The monomer–dimer gas on a three-dimensional net with coordination 3, 4, 5 and 6

The infinite net has sites A, B, C and D in each cell (r₁,r₂,r₃). The bonds are A–C, A–C(0,1,0), A–C(0,0,−1), A–C(0,1,−1), A–D, A–D(0,0,−1), B–C(−1,0,0), B–D, B–D(0,−1,−1) and their translates, where a bare letter means cell 0. Dimers cover bonds, no two sharing a site, with activity z = 1/4. Bound the pressure p = lim (ln Z)/N per site.

Bounds are rounded outwards (lower ones down, upper ones up). Gaps and percentages come from the printed numbers.

By Heilmann–Lieb the matching polynomial's roots are real, with squares x ≤ 4(6 − 1) = 20. So p is the mean of g(x) = ½ ln(1 + (1/4)x), whose derivatives alternate in sign. By Godsil, ⟨xᵏ⟩ counts closed walks of length 2k on the tree of self-avoiding paths.

From A, the paths of 1, 2, … steps number 6, 22, 86, 290, 1102, and the closed walks of 2, 4, … steps 6, 6² + 4×4 + 2×3 = 58, 6³ + 2×6×22 + 4×4² + 2×3² + 86 = 648, then 7806 and 98524.
From B, the paths of 1, 2, … steps number 3, 10, 44, 162, 628, and the closed walks of 2, 4, … steps 3, 3² + 4 + 2×3 = 19, 3³ + 2×3×10 + 4² + 2×3² + 44 = 165, then 1711 and 19705.
From C, the paths of 1, 2, … steps number 5, 22, 78, 288, 986, and the closed walks of 2, 4, … steps 5, 5² + 4×5 + 2 = 47, 5³ + 2×5×22 + 4×5² + 2² + 78 = 527, then 6401 and 81387.
From D, the paths of 1, 2, … steps number 4, 14, 52, 214, 744, and the closed walks of 2, 4, … steps 4, 4² + 2×5 + 2×2 = 30, 4³ + 2×4×14 + 2×5² + 2×2² + 52 = 286, then 3116 and 36842.
With four rings of 4 bonds per cell, the mean first departs from that on the tree of all non-reversing paths at k = 4: 9533/2 − 8×4/4 = 9517/2.

For k = 0, 1, …, the moments mₖ = ⟨xᵏ⟩ begin 1, 9/2, 77/2, 813/2, 9517/2, 118229/2, 1525559/2, 20205439/2. The means of (20 − x)xᵏ begin 31/2, 103/2, 727/2, 6743/2, 72111/2, 839021/2.

A Gauss, Radau or Lobatto rule replaces the spectrum by a few weighted nodes with the same moments up to order K, fixing none, one or both ends of x's range as nodes. The others are the roots of a polynomial that is orthogonal under the weight which vanishes at those ends. The rule integrates a Hermite interpolant of g, whose remainder has one sign, so rules with a node at 0 give lower bounds and the others upper bounds.
K = 1: Lobatto gives (31/40) g(0) + (9/40) g(20), so p ≥ 0.201.
   Gauss gives g(9/2), so p ≤ 0.377.
K = 2: Radau gives (73/154) g(0) + (81/154) g(77/9), so p ≥ 0.300.
   Radau gives (961/1034) g(103/31) + (73/1034) g(20) ≈ 0.2810 + 0.0632, so p ≤ 0.345.
K = 3: Lobatto gives 0.4102 g(0) + 0.56379 g(727/103) + 0.02603 g(20) ≈ 0 + 0.28665 + 0.02332, so p ≥ 0.309.
   Gauss, from the roots of 73x² − 933x + 1388, gives 0.7023 g(1.719) + 0.2977 g(11.06) ≈ 0.126 + 0.197, so p ≤ 0.323.
K = 4: Radau, from the roots of 347x² − 5763x + 17960, gives 0.2999 g(0) + 0.50845 g(4.1569) + 0.191665 g(12.4512) ≈ 0 + 0.18115 + 0.13552, so p ≥ 0.3166.
   Radau, from the roots of 1491x² − 16769x + 20750, gives 0.6450 g(1.416) + 0.3454 g(9.831) + 0.009557 g(20) ≈ 0.0977 + 0.2143 + 0.0086, so p ≤ 0.3206.
K = 5: Lobatto, from the roots of 20750x² − 315659x + 869581, gives 0.2740 g(0) + 0.4946 g(3.613) + 0.2280 g(11.60) + 0.003415 g(20) ≈ 0 + 0.15915 + 0.15515 + 0.00306, so p ≥ 0.3173.
   Gauss, from the roots of 5386x³ − 109975x² + 541081x − 390236, gives 0.50557 g(0.86776) + 0.35835 g(6.3021) + 0.13608 g(13.249) ≈ 0.04963 + 0.16951 + 0.09944, so p ≤ 0.3186.
K = 6: Radau, from the roots of 390236x³ − 9470283x² + 64151663x − 106023776, gives 0.2199153 g(0) + 0.4229791 g(2.44833) + 0.2545814 g(8.07165) + 0.1025242 g(13.7481) ≈ 0 + 0.10099 + 0.14060 + 0.07638, so p ≥ 0.31797.
   Radau, from the roots of 4764692x³ − 90834101x² + 406070191x − 255392142, gives 0.4707 g(0.7497) + 0.365464 g(5.64160) + 0.16265 g(12.673) + 0.001208 g(20) ≈ 0.04043 + 0.16077 + 0.11609 + 0.00108, so p ≤ 0.31837.

Gaps are relative to the last row's midpoint, p ≈ 0.318, and some odd K are skipped.
K | p ≥ | p ≤ | gap/p
6 | 0.31797 | 0.31837 | 0.13%
7 | 0.31804 | 0.31817 | 0.041%
8 | 0.318104 | 0.318148 | 0.014%
10 | 0.3181193 | 0.3181243 | 0.0016%
12 | 0.31812102 | 0.31812162 | 0.00019%
13 | 0.31812112 | 0.31812134 | 6.9×10⁻⁵%
These rules and 13 exact moments took 4 s. The Mayer series begins 9/16 − 77/128 + 271/256 − 9517/4096 ≈ −1.304, with growing terms. Over a range of z, K = 8 gives:
z | p ≥ | p ≤
1/16 | 0.113896 | 0.113897
1/8 | 0.196544 | 0.196547
1/4 | 0.318104 | 0.318148
1/2 | 0.48152 | 0.48206
1 | 0.6840 | 0.6875
5/2 | 0.998 | 1.018

The covered share of the sites is ρ = ⟨zx/(1 + zx)⟩. Its derivatives in x alternate too, and the rules without the top node are Padé approximants. These are the first few.
ρ ≤ 9z/(2 + 9z) ≤ 0.5295
ρ ≥ 81z/(18 + 154z) ≥ 0.3584
ρ ≤ (657z + 2776z²)/(146 + 1866z + 2776z²) ≤ 0.4298
ρ ≥ (3123z + 25148z²)/(694 + 11526z + 35920z²) ≥ 0.4041
ρ ≤ (48474z + 575053z² + 780472z³)/(10772 + 219950z + 1082162z² + 780472z³) ≤ 0.4139
K = 13 gives 0.4112307 ≤ ρ ≤ 0.4112334. The Bethe approximation, which ignores rings, gives p ≈ 0.318059, and that lies 0.020% of p below the lower bound.